Rydberg blockade on a king's graph with vacancies (25 atoms), at detuning Δ = 2

25 atoms sit on a square grid of spacing 1 (dots are empty):
  1  .  2  .  3  4
  5  6  7  8  9 10
 11 12 13 14  . 15
 16  . 17 18 19 20
  . 21 22 23 24 25
A radius of 1.6 blockades 61 pairs. No such pair may be doubly excited. In units of half the Rabi frequency, H = −Σ σˣᵢ − Δk on the allowed configurations, where k counts excited atoms and Δ = 2. Bound the lowest energy E₀.

Bounds, including those on Hψ/ψ, ⟨k⟩ and the cliques' levels, are rounded outwards (lower ones down, upper ones up). Widths come from the printed bounds.

Keeping the blockade only inside the cliques {1}, {2}, {3,4,9,10}, {5,6,11,12}, {7,8,13,14}, {15}, {16,21}, {17,18,22,23}, {19,20,24,25} enlarges the space, which can only lower the energy. Each clique is then a superatom whose drive grows as √size, with lowest level −(2 + √(4 + 4×4))/2 > −3.237, −(2 + √(4 + 4×2))/2 > −2.733 and −(2 + √(4 + 4×1))/2 > −2.415, so E₀ ≥ −5×3.237 − 2.733 − 3×2.415 = −26.163.

Off-diagonal elements are ≤ 0, so E₀ ≥ min Hψ/ψ for any ψ > 0 (Barta). The N(k) configurations with k excitations leave at most F(k) atoms free to be excited. Take ψ = 1.06ᵏ. Then Hψ/ψ (last column) is lowest for an excited set that leaves the most free:
k | N | such a set | its free atoms | F | −k/1.06 − 2k − 1.06F ≥
0 | 1 | {} | {1…25} | 25 | −26.5
1 | 25 | {1} | {2,3,4,7…25} | 22 | −26.27
2 | 239 | {1,2} | {3,4,9…25} | 19 | −26.03
3 | 1124 | {1,2,11} | {3,4,9,10,13,14,15,17…25} | 16 | −25.8
4 | 2788 | {1,2,11,21} | {3,4,9,10,13,14,15,18,19,20,23,24,25} | 13 | −25.56
5 | 3663 | {1,2,3,15,25} | {11,12,13,14,16,17,18,21,22,23} | 10 | −25.32
6 | 2462 | {1,2,3,11,15,25} | {13,14,17,18,21,22,23} | 7 | −25.09
7 | 794 | {1,2,11,13,21,23,25} | {3,4,9,10,15} | 5 | −25.91
8 | 119 | {1,2,3,11,15,21,23,25} | {13,14} | 2 | −25.67
9 | 6 | {1,2,3,11,13,15,21,23,25} | {} | 0 | −26.5
So this ψ gives E₀ ≥ −26.50. From above, ψ = 2.7ᵏ weights the rows by N×7.29ᵏ, mostly k = 5 (2.9%), k = 6 (14.1%), k = 7 (33.2%), k = 8 (36.2%) and k = 9 (13.3%). The unrounded weights give ⟨k⟩ ≥ 7.420, so E₀ ≤ −(2 + 2/2.7)⟨k⟩ ≤ −20.33.

Now let ψ be any function of k. Barta gives E₀ ≥ −25.6 if every ratio r(k) = ψ(k+1)/ψ(k) has F(k)r(k) ≤ 25.6 − 2k − k/r(k−1). Rounding each down:
  r(0) = 25.6/25 → 1.024
  r(1) = (25.6 − 2 − 1/1.024)/22 → 1.0283
  r(2) = (25.6 − 4 − 2/1.0283)/19 → 1.0344
  r(3) = (25.6 − 6 − 3/1.0344)/16 → 1.0437
  r(4) = (25.6 − 8 − 4/1.0437)/13 → 1.059
  r(5) = (25.6 − 10 − 5/1.059)/10 → 1.0878
  r(6) = (25.6 − 12 − 6/1.0878)/7 → 1.1548
  r(7) = (25.6 − 14 − 7/1.1548)/5 → 1.1076
  r(8) = (25.6 − 16 − 8/1.1076)/2 → 1.1885
and finally 25.6 − 18 − 9/1.1885 ≈ 0.027 ≥ 0. This is a tridiagonal eigenproblem with squared off-diagonals (k+1)F(k) = 25, 44, 57, 64, 65, 60, 49, 40, 18. Rayleigh's upper bound replaces F(k) by its mean (k+1)N(k+1)/N(k), giving 25, 2²×239/25 ≈ 38.2, 3²×1124/239 ≈ 42.3, 4²×2788/1124 ≈ 39.7, 5²×3663/2788 ≈ 32.8, 6²×2462/3663 ≈ 24.2, 7²×794/2462 ≈ 15.8, 8²×119/794 ≈ 9.59, 9²×6/119 ≈ 4.08.

Barta's and Rayleigh's bounds, each optimized separately, with parameters counted after symmetry and widths relative to the 4.6104 that driving provably gains below −18:
  ψ(k), from the two tridiagonal eigenvalues (9 parameters): [−25.5977, −20.5047], 110%
  a factor per excited atom (25 parameters, 0.2 s): [−24.2000, −22.5844], 35%
  × a function of k (33 parameters, 0.2 s): [−23.6048, −22.5861], 22%
  × a factor per free atom (55 parameters, 4 s): [−22.7555, −22.6079], 3.2%
  eigenvector (all 11,221 configurations): [−22.6105, −22.6104]

Eigenvectors also give E₀ ≥ −20.8057 at Δ = 1.75 and −24.4829 at 2.25. By concavity in Δ, the ground state's ⟨k⟩ lies between 4(22.6104 − 20.8057) = 7.2188 and 4(24.4829 − 22.6104) = 7.49.